A negative trion: a moment bootstrap for the energy, and which identities to add

Particles 1, 2 and 3 move with masses 1, 1 and 2 and charges −1, −1 and 1, and their centre of mass is at rest. The distances of 1 and 2 from 3 are a and b, and from each other u. Throughout, ∇² stands for Σ∇ᵢ²/mᵢ and ∇f·∇g for Σ∇ᵢf·∇ᵢg/mᵢ, summed over the moving particles. E is the ground-state energy. In units with ħ = 1, in which the Coulomb energy of unit charges at unit distance is 1,
  H = −∇²/2 + V, with V = −1/a − 1/b + 1/u.
A large variational calculation gives E ≈ −0.34837 (computed), and the continuum starts at −1/3. The task is to prove a lower bound without a basis set.

The configurations are |a − b| ≤ u ≤ a + b. The cosines of the triangle's angles at 1, 2 and 3 are c₁ = (a² + u² − b²)/(2au), c₂ = (b² + u² − a²)/(2bu) and c = (a² + b² − u²)/(2ab). The lowest state is unique and has no nodes, so it is a function of a, b and u that is symmetric in a and b. With Δ = ∇²,
  |∇a|² = 3/2, |∇b|² = 3/2, |∇u|² = 2, ∇a·∇b = c/2, ∇a·∇u = c₁, ∇b·∇u = c₂, Δa = 3/a, Δb = 3/b, Δu = 4/u.

Let ψ be the lowest state, ⟨X⟩ the mean of X with weight |ψ|², and g = ∇ ln ψ. For any function f, ⟨f(H − E)⟩ = 0, which after integrating by parts reads
  ⟨f|g|²/2 + f(V − E) − Δf/4⟩ = 0.
For any vector field Y, integrating by parts gives
  ⟨Y·g + div Y/2⟩ = 0,
where div(h∇v) = ∇h·∇v + hΔv. Here Y and ∇f must stay bounded near the charges, have no jumps, and grow at most like a power, so that no boundary term is left. The bootstrap keeps a few of these identities, forgets that they come from a wave function, and allows any probability distribution of the configuration and of g that satisfies them. The bound is the lowest energy of any allowed distribution. An identity that this distribution already satisfies can't improve it alone. One that it violates may not either, if other distributions tie with it. To prove a bound, add the identities with multipliers, so that f and Y become sums, and κ multiplies the virial theorem, ⟨|g|²/2 − V′/2⟩ = 0, where V′ is the derivative of V with respect to a dilation, which multiplies each term by its degree in length. Completing the square in g gives
  ⟨f(V − E) − κV′/2 − Δf/4 + div Y/2 − |Y|²/(2(f + κ))⟩ ≤ 0, provided that f ≥ 0 and f + κ ≥ 0.
So if the function in these brackets is nowhere negative with E₀ in place of E, then (E − E₀)⟨f⟩ ≥ 0, and E ≥ E₀. “Proved” means that this was verified rigorously for all configurations by Bernstein subdivision. Proved bounds are rounded down, and the gaps and their percentages come from the bounds and E as printed. Limits are for ε → 0⁺, and a vanishing probability can still add to a mean that is large there. The distributions are rounded, so they meet even the kept identities only to within about 3% of their terms.

Each round scans a list of 25 simple identities for single additions, taking each f with its matching Y. It also looks for groups, by adding all the identities up to some degree and, if they gain, dropping the least useful in turn. It sets aside additions that gain too little, are numerically doubtful, or would bring more than 8 new identities or 20 in all. Of the rest it keeps the one with the largest estimate of ln(old gap/new gap)/(n + 1), even if another has a better bound. Here n is the number of identities added, and the gap is to the computed E. Any other additions shown are picked afterwards, and only if their bounds are worse and don't nearly tie. The tests on the distributions also come afterwards, and play no part in the choice.

Start with (1) and (2):
  (1) f = 1: ⟨|g|²⟩/2 − ⟨1/a⟩ − ⟨1/b⟩ + ⟨1/u⟩ − E = 0.
  (2) Y = ∇a + ∇b: ⟨∇a·g⟩ + ⟨∇b·g⟩ + 3⟨1/a⟩/2 + 3⟨1/b⟩/2 = 0.
With f = 1 and Y = 0.67∇a + 0.67∇b, E ≥ −0.9 is proved, which leaves a gap of 0.55 to the computed E.
The allowed distribution with the lowest energy is about this one (computed), which no wave function has:
  probability 1 at a = 1/ε + 5, b = 5, u = 1/ε (particle 1 far away, in line on the same side of 3), with g = −0.67∇a − 0.67∇b
  probability 1.6ε at a = 5 + ε, b = ε, u = 5 (particle 2 at 3, in line on the same side of 3), with g = −0.67∇a − 0.67∇b

Round 1. Some of the candidate identities, tested on this distribution with E = −0.9:
  (3) f = a + b: ⟨(a + b)|g|²⟩/2 − 3⟨1/a⟩/4 − 3⟨1/b⟩/4 − 2 − ⟨a/b⟩ + ⟨a/u⟩ − ⟨b/a⟩ + ⟨b/u⟩ − E⟨a + b⟩ = 0.
    Here the left side tends to +∞.
  (4) Y = a∇b + b∇a: ⟨b∇a·g⟩ + ⟨a∇b·g⟩ + 3⟨a/b⟩/2 + 3⟨b/a⟩/2 + ⟨c⟩/2 = 0.
    Here the left side tends to −∞.
  (5) f = u: ⟨u|g|²⟩/2 − ⟨1/u⟩ + 1 − ⟨u/a⟩ − ⟨u/b⟩ − E⟨u⟩ = 0.
    Here the left side tends to +∞.
  (6) Y = u∇a + u∇b: ⟨u∇a·g⟩ + ⟨u∇b·g⟩ + ⟨c₁ + c₂⟩/2 + 3⟨u/a⟩/2 + 3⟨u/b⟩/2 = 0.
    Here the left side tends to −∞.
  (7) Y = ∇u: ⟨∇u·g⟩ + 2⟨1/u⟩ = 0.
    Here the left side is 0 + 0 ≈ 0.00.
  (8) The virial theorem, from ⟨[H, G]⟩ = 0 for the generator G of dilations: ⟨|g|²⟩/2 − ⟨1/a⟩/2 − ⟨1/b⟩/2 + ⟨1/u⟩/2 = 0.
    Here the left side is 0.898 + 0 − 0.900 + 0 ≈ −0.002.
Adding identities to those kept so far would give (computed):
  (3) and (4): E ≥ −0.43
  (5) and (6): no gain (meaning under about 1% of what is left to gain)
  (7): no gain
  (8): no gain
Keep (3) and (4). With f = 1 + 0.53a + 0.53b and Y = (1.01 + 0.4b)∇a + (1.01 + 0.4a)∇b, E ≥ −0.433 is proved, which leaves a gap of 0.085.
The allowed distribution with the lowest energy is about this one (computed), which no wave function has:
  probability 0.65 at a = 5.16, b = 0.94, u = 4.22 (in line on the same side of 3), with g = −0.327∇a − 0.726∇b
  probability 0.35 at a = 1.54, b = 1.54, u = 2.73 (125° apart as seen from 3), with g = −0.618∇a − 0.618∇b
  probability 1.1ε² at a = 1/ε² + 1/ε, b = 1/ε, u = 1/ε² (both far away, in line on the same side of 3), with g = −0.755∇b

Round 2. Some of the candidate identities, tested on this distribution with E = −0.433:
  (8) as above.
    Here the left side is 0.549 − 0.177 − 0.459 + 0.141 ≈ 0.054.
  (5) as above.
    Here the left side is 2.54 − 0.28 + 1.00 − 1.15 − 3.54 + 2.08 ≈ 0.65.
  (6) as above.
    Here the left side is −3.47 − 5.40 + 0.31 + 1.73 + 5.31 ≈ −1.52.
  (9) Y = u∇u: ⟨u∇u·g⟩ + 3 = 0.
    Here the left side is 0.88 + 3.00 ≈ 3.88.
  (7) as above.
    Here the left side is −0.124 + 0.564 ≈ 0.440.
  (10) Y = a∇a + b∇b: ⟨a∇a·g⟩ + ⟨b∇b·g⟩ + 9/2 = 0.
    Here the left side is −3.68 − 1.17 + 4.50 ≈ −0.35.
Adding identities to those kept so far would give (computed):
  (8): E ≥ −0.426
  (7): E ≥ −0.423
  (6): E ≥ −0.423
  (5), (6), (9) and (10): E ≥ −0.380
Keep (5), (6), (9) and (10). Leaving one of them out would give, for example (computed):
  (5), (6) and (9) alone: E ≥ −0.397
  (5), (6) and (10) alone: E ≥ −0.412
With f = 1 + 0.015a + 0.015b + 0.99u and Y = (0.8 − 0.26a + 0.27b + 0.4u)∇a + (0.8 + 0.27a − 0.26b + 0.4u)∇b + 0.088u∇u, E ≥ −0.381 is proved, which leaves a gap of 0.033.
The allowed distribution with the lowest energy is about this one (computed), which no wave function has:
  probability 1 at a = 4.65, b = 1.18, u = 4.53 (77° apart as seen from 3), with g = −0.309∇a − 0.639∇b − 0.072∇u
  probability 0.62ε at a = 1/ε + 2.5, b = 2.5, u = 1/ε + 5 (particle 1 far away, in line on opposite sides of 3), with g = −0.14∇a − 0.667∇b − 0.088∇u
  probability 0.28ε² at a = 1/ε² + 0.5/ε, b = 0.5/ε, u = 1/ε² + 1/ε (both far away, in line on opposite sides of 3), with g = −0.14∇a − 0.667∇b − 0.088∇u
  probability 0.27ε² at a = 1/ε² + 1/ε, b = 1/ε², u = 1/ε (both far away, in line on the same side of 3), with g = −0.333∇a − 0.333∇b
  probability 0.039ε² at a = 1/ε + ε, b = 1/ε, u = ε (particles 1 and 2 together, both far away), with g = −0.333∇a − 0.333∇b
  probability 0.038ε² at a = ε + ε², b = ε, u = ε² (both at 3, in line on the same side of 3), with g = −0.8∇a − 0.8∇b

Round 3. Some of the candidate identities, tested on this distribution with E = −0.381:
  (7) as above.
    Here the left side is −0.460 + 0.518 ≈ 0.058.
  (11) f = a² + b²: ⟨(a² + b²)|g|²⟩/2 − 9/2 − ⟨a²/b⟩ + ⟨a²/u⟩ − ⟨a⟩ − ⟨b²/a⟩ + ⟨b²/u⟩ − ⟨b⟩ − E⟨a² + b²⟩ = 0.
    Here the left side tends to +∞.
  (12) Y = a²∇b + b²∇a: ⟨b²∇a·g⟩ + ⟨a²∇b·g⟩ + 3⟨a²/b⟩/2 + 3⟨b²/a⟩/2 + ⟨ac⟩/2 + ⟨bc⟩/2 = 0.
    Here the left side tends to −∞.
  (8) as above.
    Here the left side is 0.428 − 0.108 − 0.424 + 0.129 ≈ 0.025.
Adding identities to those kept so far would give (computed):
  (7), (8), (11) and (12): E ≥ −0.366
  (7): no gain
  (8): E ≥ −0.379
Keep (7), (8), (11) and (12). Leaving one of them out would give, for example (computed):
  (7), (11) and (12) alone: E ≥ −0.368
  (8), (11) and (12) alone: E ≥ −0.373
With f = 1 + 0.014a + 0.014b + 0.7u + 0.043a² + 0.043b², Y = (1.01 − 0.1a + 0.26b + 0.22u + 0.03b²)∇a + (1.01 + 0.26a − 0.1b + 0.22u + 0.03a²)∇b + (0.126u − 0.4)∇u and κ = 1, E ≥ −0.3664 is proved, which leaves a gap of 0.018.
The allowed distribution with the lowest energy is about this one (computed), which no wave function has:
  probability 0.795 at a = 5.6, b = 2, u = 5.2 (68° apart as seen from 3), with g = −0.307∇a − 0.599∇b − 0.035∇u
  probability 0.19 at a = 7.7, b = 0.9, u = 8.6 (in line on opposite sides of 3), with g = −0.223∇a − 0.615∇b − 0.064∇u
  probability 0.012 at a = 0.85, b = 0.08, u = 0.77 (in line on the same side of 3), with g = −0.432∇a − 0.547∇b + 0.12∇u
  probability 0.003 at a = 0.25, b = 0.25, u = 0.5 (in line on opposite sides of 3), with g = −0.492∇a − 0.492∇b + 0.14∇u
  probability 3.3ε⁴ at a = 1/ε² + 1/ε, b = 1/ε, u = 1/ε² (both far away, in line on the same side of 3), with g = −0.698∇b
  probability 0.032ε at a = 0.1 + ε, b = 0.1, u = ε (particles 1 and 2 together), with g = −0.512∇a − 0.512∇b + 0.2∇u

Round 4. Some of the candidate identities, tested on this distribution with E = −0.3664:
  (13) f = u²: ⟨u²|g|²⟩/2 − 3 − ⟨u²/a⟩ − ⟨u²/b⟩ + ⟨u⟩ − E⟨u²⟩ = 0.
    Here the left side is 13.8 − 3.0 − 5.7 − 26.5 + 5.8 + 14.2 ≈ −1.4.
  (14) Y = u²∇a + u²∇b: ⟨u²∇a·g⟩ + ⟨u²∇b·g⟩ + 3⟨u²/a⟩/2 + 3⟨u²/b⟩/2 + ⟨u(c₁ + c₂)⟩ = 0.
    Here the left side is −15.4 − 36.3 + 8.5 + 39.7 + 7.1 ≈ 3.6.
  (15) f = au + bu: ⟨(au + bu)|g|²⟩/2 − ⟨c₁ + c₂⟩/2 − ⟨a/u⟩ − 3⟨u/a⟩/4 − ⟨b/u⟩ − 3⟨u/b⟩/4 + ⟨a⟩ − ⟨au/b⟩ − ⟨bu/a⟩ + ⟨b⟩ − 2⟨u⟩ − E⟨au + bu⟩ = 0.
    Here the left side is 17.7 − 0.6 − 1.0 − 0.7 − 0.3 − 3.0 + 5.9 − 25.7 − 1.7 + 1.8 − 11.6 + 17.9 ≈ −1.3.
  (16) Y = au∇b + bu∇a: ⟨bu∇a·g⟩ + ⟨au∇b·g⟩ + 3⟨au/b⟩/2 + 3⟨bu/a⟩/2 + ⟨ac₂⟩/2 + ⟨bc₁⟩/2 + ⟨uc⟩/2 = 0.
    Here the left side is −5.1 − 36.6 + 38.5 + 2.5 + 0.7 + 0.8 − 0.05 ≈ 0.8.
  (17) Y = au∇a + bu∇b: ⟨au∇a·g⟩ + ⟨bu∇b·g⟩ + 9⟨u⟩/2 + ⟨ac₁⟩/2 + ⟨bc₂⟩/2 = 0.
    Here the left side is −16.3 − 9.2 + 26.0 + 2.8 + 0.07 ≈ 3.4.
  (18) f = ab: ⟨ab|g|²⟩/2 − 3⟨a/b⟩/4 − 3⟨b/a⟩/4 − ⟨a⟩ + ⟨ab/u⟩ − ⟨b⟩ − ⟨c⟩/4 − E⟨ab⟩ = 0.
    Here the left side is 3.84 − 2.99 − 0.23 − 5.93 + 1.87 − 1.76 − 0.03 + 3.75 ≈ −1.48.
  (19) Y = a∇u + b∇u: ⟨(a + b)∇u·g⟩ + ⟨c₁ + c₂⟩/2 + 2⟨a/u⟩ + 2⟨b/u⟩ = 0.
    Here the left side is −3.68 + 0.56 + 2.09 + 0.66 ≈ −0.37.
  (20) Y = ab∇u: ⟨ab∇u·g⟩ + 2⟨ab/u⟩ + ⟨ac₂⟩/2 + ⟨bc₁⟩/2 = 0.
    Here the left side is −4.37 + 3.73 + 0.69 + 0.83 ≈ 0.88.
Adding identities to those kept so far would give (computed):
  (13), (14), (15), (16), (17) and (18): E ≥ −0.3588
  (19): E ≥ −0.3653
  (20): E ≥ −0.3651
  (16): E ≥ −0.3647
  (17): E ≥ −0.3643
Keep (13), (14), (15), (16), (17) and (18). Leaving one of them out would give, for example (computed):
  (13), (14), (15), (16) and (17) alone: E ≥ −0.3610
  (13), (14), (15), (16) and (18) alone: E ≥ −0.3602
With f = 1 − 0.012a − 0.012b + 0.598u + 0.04925a² − 0.03ab + 0.06au + 0.04925b² + 0.06bu − 0.052u², Y = (0.9991 − 0.08a + 0.225b + 0.18u + 0.02au + 0.0285b² + 0.026bu − 0.0163u²)∇a + (0.9991 + 0.225a − 0.08b + 0.18u + 0.0285a² + 0.026au + 0.02bu − 0.0163u²)∇b + (0.107u − 0.4)∇u and κ = 1, E ≥ −0.3592 is proved, which leaves a gap of 0.011.
One more round was tried, but did not end in a better proved bound.

With 18 identities, the gap is 2.0% of the first one, and 72% of the binding energy.